The mixture A₅B₂ in a two-dimensional trap, with Coulomb forces

Five bosons A of mass 1 and two bosons B of mass 1 move in ℝ², each with p²/2m + ½mx² (ħ = ω = 1). A pair at distance r has V = 2.25/r for AA, V = 0.75/r for AB and V = 0.25/r for BB. E is the ground-state energy.

Bounds, including those on the pairs' levels, are rounded outwards (lower ones down, upper ones up). The gap and its percentage come from the printed numbers.

The total mass is 5 + 2 = 7. Post's identity makes H − 1 a sum of pair terms ½wp² + ½kr² + V, with k = mm′/7 and w = (m + m′)²/(7mm′). Bazley's projection certifies their levels.
pair | number | k | w | √(wk) | first order | level ≥
AA | 10 | 1/7 | 4/7 | 0.2857 | 0.2857 + 2.8200 | 1.5909
AB | 10 | 1/7 | 4/7 | 0.2857 | 0.2857 + 0.9400 | 0.8866
BB | 1 | 1/7 | 4/7 | 0.2857 | 0.2857 + 0.3133 | 0.5411
So E ≥ 1 + 10 × 1.5909 + 10 × 0.8866 + 0.5411 = 26.3161.

The internal kinetic energy of A₅ and B₂ can be reshared, since any normalized mix of pᵢ − P/N, pⱼ − P′/N′ and two species' relative momentum is conjugate to r, with P and P′ their total momenta. A share s from N bosons of total mass M gives like pairs w = 4s/M, and n unlike pairs √w = Σ√(s(N − 1)²/Mn) + √((M + M′)²/7MM′n). A gives 0.73 (was 5/7) to AA and 0.27 (was 2/7) to AB; B gives 0.73 (was 5/7) to AB and 0.27 (was 2/7) to BB (0.52 s to optimize).
pair | w, rounded down | √(wk) | first order | level ≥
AA | 0.73 × 4/5 ≥ 0.58400 | 0.2888 | 0.2888 + 2.8047 | 1.5935
AB | [√(0.27 × 8/25) + √(0.73 × 1/20) + √(7/100)]² ≥ 0.56184 | 0.2833 | 0.2833 + 0.9440 | 0.8847
BB | 0.27 × 2 ≥ 0.54000 | 0.2777 | 0.2777 + 0.3178 | 0.5349
Now E ≥ 1 + 10 × 1.5935 + 10 × 0.8847 + 0.5349 = 26.3169.

From above take exp(−½Σar²), with a = 0.013 for AA, 0.079 for AB and 0.1 for BB. A pair has ⟨r²⟩ = R and ⟨1/r⟩ = √(π/R), where R is its resistance in a network of conductances a. Modes within A have stiffness 5 × 0.013 + 2 × 0.079 = 0.223 and within B have stiffness 5 × 0.079 + 2 × 0.1 = 0.595. Energies are rounded up.
pair | R | (1/2)a(1/m + 1/m′) | (1/2)kR | ⟨V⟩ | all such pairs
AA | 2/0.223 ≈ 8.969 | 0.0130 | 0.6407 | 1.3317 | 19.8540
AB | (4/5)/0.223 + (1/2)/0.595 + 1/0.7900 ≈ 5.6936 | 0.0790 | 0.4067 | 0.5572 | 10.4290
BB | 2/0.595 ≈ 3.3613 | 0.1000 | 0.2401 | 0.2417 | 0.5818
With the centre of mass, E ≤ 31.8648.

So 26.3169 ≤ E ≤ 31.8648. The gap 5.5479 is 29% of the trial state's Σ|⟨V⟩| = 19.1, and resharing gained little. Gaussians of the unrounded widths overshoot the reshared levels by totals of 4.1146 for AA, 1.2854 for AB and 0.0272 for BB, leaving 0.1207 for the trial state's extra kinetic energy and rounding.

Scaling every V gives:
V for AB | A's share to AB | Post | reshared | upper
0.15/r | 0.31 | 12.800 | 12.802 | 13.572
3/r | 0.28 | 57.177 | 57.178 | 76.339